Lower bounds from smaller clusters, for charges (−1, +3, −1, −1, −1) of masses (5, 2, 1, 1, 1)

Five point charges move in continuous three-dimensional space, with H = Σ pᵢ²/2mᵢ + Σᵢ<ⱼ qᵢqⱼ/rᵢⱼ and ħ = 1. Particles 1 to 5 have charges −1, +3, −1, −1, −1 and masses 5, 2, 1, 1, 1. E is the bottom of the spectrum, at zero total momentum. No exclusion principle is imposed, as if identical particles were bosons or all had different internal states. Labels such as 12 name groups of particles. Bound E by splitting H.

Bounds are rounded outwards (lower ones down, upper ones up). Gaps, and percentages of them, come from the printed numbers.

If H is split into pieces, E is at least the sum of their ground energies. An attraction −g/r with kinetic energy νk²/2, where the momentum k is conjugate to the separation, has the ground energy −g²/(2ν). An isolated pair has ν = 1/mᵢ + 1/mⱼ:
attracting pairs | g | ν | energy alone
12 | 3 | 0.7 | −45/7
23, 24, 25 | 3 | 1.5 | −3

Drop the repulsions (13, 14, 15, 34, 35, 45) and divide each particle's kinetic energy equally among its attractions. Rounded down, the pairs get ν₁₂ = 0.325; ν₂₃ = ν₂₄ = ν₂₅ = 1.125, so E ≥ −½[9/0.325 + 3 × 9/1.125] ≥ −25.847. Better, particle 2 gives all to 12. Then ν₁₂ = 0.7; ν₂₃ = ν₂₄ = ν₂₅ = 1, and E ≥ −½[9/0.7 + 3 × 9/1] ≥ −19.929.

At zero total momentum p₁ can be eliminated, and any combination Σcₙpₙ with cⱼ − cᵢ = 1 (and c₁ = 0) is conjugate to the separation of i and j. A semidefinite program picks
k₁₂ = p₂ + 0.522p₃ + 0.522p₄ + 0.522p₅, ν₁₂ = 0.646
k₂₃ = −0.116p₂ + 0.884p₃ + 0.01p₄ + 0.01p₅, ν₂₃ = 1.309
k₂₄ = −0.116p₂ + 0.01p₃ + 0.884p₄ + 0.01p₅, ν₂₄ = 1.309
k₂₅ = −0.116p₂ + 0.01p₃ + 0.01p₄ + 0.884p₅, ν₂₅ = 1.309
To three decimals, Σνk² is 0.699p₂² + 1.199p₃² + 1.199p₄² + 1.199p₅² + 0.4p₂·p₃ + 0.4p₂·p₄ + 0.4p₂·p₅ + 0.399p₃·p₄ + 0.399p₃·p₅ + 0.399p₄·p₅, and twice the kinetic energy is 0.7p₂² + 1.2p₃² + 1.2p₄² + 1.2p₅² + 0.4p₂·p₃ + 0.4p₂·p₄ + 0.4p₂·p₅ + 0.4p₃·p₄ + 0.4p₃·p₅ + 0.4p₄·p₅. Unrounded, the latter minus the former is positive semidefinite. So E ≥ −½[9/0.646 + 3 × 9/1.309] ≥ −17.280.

A triple can also keep part of a repulsion. Each takes a positive part of the kinetic form, which fixes its three ν (rounded here, with their shares of the isolated values; the rest of each is spent in triples that lack that pair). Its energy is at least inf (hφ)/φ for its Hamiltonian h and any φ > 0 (Barta). Here log φ is a polynomial of 255 terms in compactified distances, and Bernstein expansions verify the infimum. With optimized shares:
123 (and likewise 124, 125): potential −1/r₁₂ − 1.11/r₂₃ + 1/r₁₃, with ν₁₂ = 0.2306 (33%), ν₂₃ = 0.3852 (26%), ν₁₃ = 0.1554 (13%). Its pair 12 alone would have −2.168, and the triple is above −2.2455.
234 (and likewise 235, 245): potential −0.945/r₂₃ − 0.945/r₂₄ + 1/r₃₄, with ν₂₃ = 0.5113 (34%), ν₂₄ = 0.5113 (34%), ν₃₄ = 0.5820 (29%). Its pair 23 alone would have −0.8733, and the triple is above −0.8919.
So E ≥ −3 × 2.2455 − 3 × 0.8919 ≥ −9.413.

From above, 300 correlated Gaussians give E ≤ −9.021, in ball arithmetic. Relative to that energy:
pieces | E ≥ | gap | seconds
pairs, equal shares | −25.847 | 187% | –
pairs, tuned shares | −19.929 | 121% | –
pairs, mixed momenta | −17.280 | 92% | 0.03
triples | −9.413 | 4.3% | 48
Thus −9.413 ≤ E ≤ −9.021, from the row for triples. Triples close 95% of the gap that pairs leave.

The rest is uncertified. The triples' own trial energies add up to −9.364, so up to about 13% of their gap comes from bounding them, and the rest from the splitting. With the repulsions dropped, the best triples would give about −17.1. In the Gaussian state the repulsion is 3.18 (13, 14, 15) and 1.82 (34, 35, 45), or 61% of the pairs' gap of 8.259. Each triple's mean in that state exceeds its bound. The last column is the loss, relative to |E|, of the best splitting without that triple and its copies.
triple | mean | excess, over all copies | loss without it
123 (×3) | −2.1816 | 0.1917 | 45%
234 (×3) | −0.8257 | 0.1986 | 26%

The relaxations' optimal ⟨1/r⟩, beside the Gaussian state's:
pairs | coupling | pairs' optimum | triples' optimum | Gaussians
12 | −3 | 4.64 | 4.1 | 4.23
13, 14, 15 | +1 | dropped | 0.99 | 1.06
23, 24, 25 | −3 | 2.29 | 1.2 | 1.15
34, 35, 45 | +1 | dropped | 0.50 | 0.608